The one-dimensional soft-Coulomb model of [Li–H]⁺

Three electrons on a continuous line repel by w(r) = 1/√(r² + 1), in atomic units. Fixed nuclei of charges 3 and 1 at x = −1.25 and 1.25 attract each with v(x) = −3/√((x + 1.25)² + 1) − 1/√((x − 1.25)² + 1). E is the lowest doublet. Nuclear repulsion is not included.

Bounds, including those on v, orbital energies and Onsager's cost, are rounded outwards (lower ones down, upper ones up). Gaps and the percentage recovered come from the printed numbers.

Cutting the line at ±10 with Neumann conditions can only lower E, and v ≥ −0.430 outside. With one, two or three electrons out there, their repulsion dropped and the rest bounded as below, the energy is at least −4.727 − 0.430 = −5.157, −2.743 − 2 × 0.430 = −3.603 or −3 × 0.430 = −1.290. So a lower bound for |x| < 10 holds on the whole line, up to −5.157.

At the nuclei, v(−1.25) = −3 − 1/√7.25 = −3.371 and v(1.25) = −3/√7.25 − 1 = −2.114. Inside the cuts, orbitals 1 to 6 have energies of at least −2.743, −1.908, −1.404, −0.988, −0.727, −0.560. Dropping w gives E ≥ −2 × 2.743 − 1.908 = −7.394.

Onsager: w is positive definite, so the three electrons with countercharges 1.8 and 0.8 at −1.25 and 1.25 have energy ≥ 0, self-terms included. In place of their repulsion, v becomes −1.2/√((x + 1.25)² + 1) − 0.2/√((x − 1.25)² + 1), at a cost of ½(3 + 1.8² + 0.8²)w(0) + 1.44w(2.5) ≤ 3.975. The new levels inside the cuts give E ≥ −2 × 0.913 − 0.469 − 3.975 = −6.270, recovering 65% of w's effect (about 1.73).

A preliminary trial state gives E ≤ −5.65. Bazley's inequality w ≥ P[P(w + c)⁻¹P]⁻¹P − c holds for any projection P and shift c > 0. If P keeps the orbital products with energy under the cutoff −5.65 + 3c, all others stay at or above −5.65, and a finite matrix gives the bound. Projected singly, the pairs in the orbitals (1,1,2), even or odd under exchange, would trade means for harmonic means:
pair | number | ⟨w⟩ | 1/⟨1/(w + 0.2)⟩ − 0.2
(1,1) even | 1 | 0.781 | 0.738
(1,2) odd | 1.5 | 0.582 − 0.086 ≈ 0.496 | 0.459
(1,2) even | 0.5 | 0.582 + 0.086 ≈ 0.668 | 0.600
First order is about −7.394 + 0.781 + 1.5 × 0.496 + 0.5 × 0.668 ≈ −5.535. The cutoff −5.05 keeps 26 doublets and gives −5.674. The best trial state's main configurations in the first eight orbitals have these uncertified weights.
orbitals | energy | in that matrix's lowest state | in the best trial state
(1,1,2) | −2 × 2.743 − 1.908 = −7.394 | 0.8414 | 0.8352
(1,1,3) | −2 × 2.743 − 1.404 = −6.890 | 0.0843 | 0.0851
(1,1,4) | −2 × 2.743 − 0.988 = −6.474 | 0.0466 | 0.0488
(1,2,3) | −2.743 − 1.908 − 1.404 = −6.055 | 0.0230 | 0.0245
(1,2,2) | −2.743 − 2 × 1.908 = −6.559 | 0.0013 | 0.0010
(1,2,4) | −2.743 − 1.908 − 0.988 = −5.639 | 0.0008 | 0.0010
(1,1,6) | −2 × 2.743 − 0.560 = −6.046 | 0.0006 | 0.0008
all others | – | 0.0020 | 0.0036

Rayleigh–Ritz with walls at ±10 gives upper bounds, and gaps are relative to w's effect, 1.73.
c | cutoff | Neumann states | lower | upper | gap | time
0.2 | −5.05 | 26 | −5.674 | −5.655 | 1.1% | 0.11 s
0.5 | −4.15 | 67 | −5.6644 | −5.6578 | 0.38% | 0.11 s
1 | −2.65 | 236 | −5.6608 | −5.6590 | 0.10% | 0.18 s
2 | 0.35 | 1145 | −5.65968 | −5.65943 | 0.014% | 1.5 s
At the fixed cutoff −2.65, c = 0.05 gives −5.6638, c = 0.5 gives −5.6616, c = 1 gives −5.6608 and c = 1.1 gives only the omitted states' −2.65 − 3 × 1.1 = −5.95. Altogether −5.65968 ≤ E ≤ −5.65943.

Moving the two nuclei gives:
distance | nuclear repulsion | that plus E
1.5 | 3w(1.5) = 1.6641 | [−4.36927, −4.36855]
2 | 3w(2) = 1.3416 | [−4.49135, −4.49070]
2.5 | 3w(2.5) = 1.114172 | [−4.54551, −4.54525]
3 | 3w(3) = 0.9487 | [−4.5701, −4.5685]
4 | 3w(4) = 0.7276 | [−4.5811, −4.5794]
The total falls at each step outwards.